Freezing one spin at a time: a lower bound for an 11-site piece of the triangular lattice in the Hubbard model

The sites, with one orbital each, lie on a triangular grid:

 1   2       3   4
   5   6   7       8   9
                10  11

The 14 nearest-neighbour bonds are 1–2, 3–4, 5–6–7, 8–9, 10–11, 1–5, 2–5, 2–6, 3–7, 4–8, 8–10, 8–11 and 9–11. The Hamiltonian is H = −t Σ hᵢⱼ + U Σ nᵢ↑nᵢ↓, where hᵢⱼ = Σσ (c†ᵢσ cⱼσ + h.c.) hops along a bond. Here t = 1 and U = 3, so energies are in units of t.

We bound E₀, the lowest energy of this finite lattice model with six electrons, from below using only 11×11 matrices.

Bounds are rounded outwards (lower ones down, upper ones up), unless marked “about”. Gaps and percentages come from the printed numbers.

The one-electron levels are −2.716, −2.651, −1.483, −0.563, 0, 0.274, 1 (twice), 1.377, 1.763 and 2, so six free electrons close a shell below a gap of 0.920. Minimizing the one-body part and the interaction separately gives about −13.70. From above, the best determinant found, which breaks spin symmetry with |n↑ − n↓| up to 0.42, gives −11.171 and a Lanczos vector of spin 0 over 27,225 determinants gives E₀ ≤ −11.842, a correlation energy of 0.671.

Every multiplet has a state with three electrons of each spin. Write H = H↑ + H↓, where H↑ has the up spins' one-body terms and half of the interaction. The down electrons don't move in H↑ (a Falicov–Kimball model), so its minimum is found by freezing them on three sites, raising those by 1.5, and filling the lowest three levels. H↓ has the same minimum. There are 165 patterns, in 100 symmetry classes, and all were bounded in interval arithmetic in <0.01 s. These are the lowest eight and the highest two. A bond is cut if just one of its ends holds a frozen electron.

frozen on | equivalent patterns | bonds cut | moving electrons there | energy ≥
{1, 4, 9} | 2 | 6 | 0.27 | −6.2319
{1, 9, 10} | 1 | 6 | 0.30 | −6.2247
{4, 9, 10} | 1 | 6 | 0.30 | −6.2211
{1, 7, 9} | 2 | 6 | 0.27 | −6.1925
{4, 6, 9} | 2 | 7 | 0.30 | −6.1738
{6, 9, 10} | 1 | 7 | 0.33 | −6.1676
{1, 6, 9} | 2 | 7 | 0.34 | −6.1501
{6, 7, 9} | 2 | 5 | 0.28 | −6.1498
{2, 3, 5} | 1 | 6 | 0.59 | −5.6567
{3, 8, 11} | 1 | 7 | 0.61 | −5.6321

With {1, 4, 9} frozen, the filled levels are −2.504, −2.457 and −1.271, and the next is −0.028. Before rounding, the filled levels add up to the table's first energy, so E₀ ≥ 2×(−6.2319) = −12.4638. That closes 67% of the distance from −13.70 to the upper bound and leaves 93% of the correlation energy.

Nothing yet makes the frozen and the moving electrons share one density, as the two spins do at Sᶻ = 0 in any multiplet. Adding Σ wᵢ(nᵢ↑ − nᵢ↓) to H↑ and subtracting it from H↓ leaves H unchanged, and keeps the halves mirror images. A moving electron now pays wᵢ and a frozen one −wᵢ. The table gives mean densities per spin and site for the pattern above, each rounded on its own, and tuned values of w, with w₁ = 0.

equivalent sites | frozen | moving | trial state | w
1 | 1 | 0.10 | 0.23 | 0
2, 5 | 0 | 0.34 | 0.29 | 0.14
3 | 0 | 0.44 | 0.35 | 0.16
4 | 1 | 0.08 | 0.27 | −0.04
6 | 0 | 0.29 | 0.25 | 0.05
7 | 0 | 0.42 | 0.32 | 0.04
8 | 0 | 0.36 | 0.31 | 0.16
9, 10 | 1/2 | 0.16 | 0.20 | −0.02
11 | 0 | 0.31 | 0.29 | 0.11

lowest patterns now | bonds cut | filled levels' sum ≥ | Σw over the pattern | energy ≥
{6, 7, 9} | 5 | −5.9043 | 0.07 | −5.9743
{2, 3, 4} | 5 | −5.7138 | 0.26 | −5.9738
{2, 9, 11} | 6 | −5.7425 | 0.23 | −5.9725
{3, 4, 8} | 4 | −5.6925 | 0.28 | −5.9725
{6, 7, 8} | 7 | −5.7224 | 0.25 | −5.9724
{2, 3, 9} | 7 | −5.6900 | 0.28 | −5.9700

So E₀ ≥ 2×(−5.9743) = −11.9486, and the gap shrinks by 83%, to 16% of the correlation energy. For other U and electron numbers N the same steps give:

U | N | a lowest pattern at w = 0 | bonds cut | E₀ ≥ | with tuned w | E₀ ≤ (determinant)
−4 | 6 | {2, 3, 8} | 9 | −19.694 | −19.262 | −17.771
0.5 | 6 | {1, 9, 10} | 6 | −13.436 | −13.307 | −13.267
2 | 6 | {1, 9, 10} | 6 | −12.786 | −12.377 | −11.984
4 | 6 | {1, 4, 9} | 6 | −12.224 | −11.634 | −10.460
8 | 6 | {1, 4, 9} | 6 | −11.636 | −10.934 | −8.392
16 | 6 | {3, 4, 9} | 4 | −11.190 | −10.475 | −7.209
3 | 2 | {1} | 2 | −5.424 | −5.381 | −5.368
3 | 4 | {3, 7} | 2 | −10.627 | −9.762 | −9.384
3 | 8 | {1, 2, 9, 10} | 7 | −12.420 | −11.774 | −10.548
3 | 10 | {1, 2, 6, 8, 11} | 9 | −10.687 | −10.213 | −8.451
3 | 12 | {2, 3, 5, 6, 8, 11} | 10 | −7.628 | −6.600 | −4.641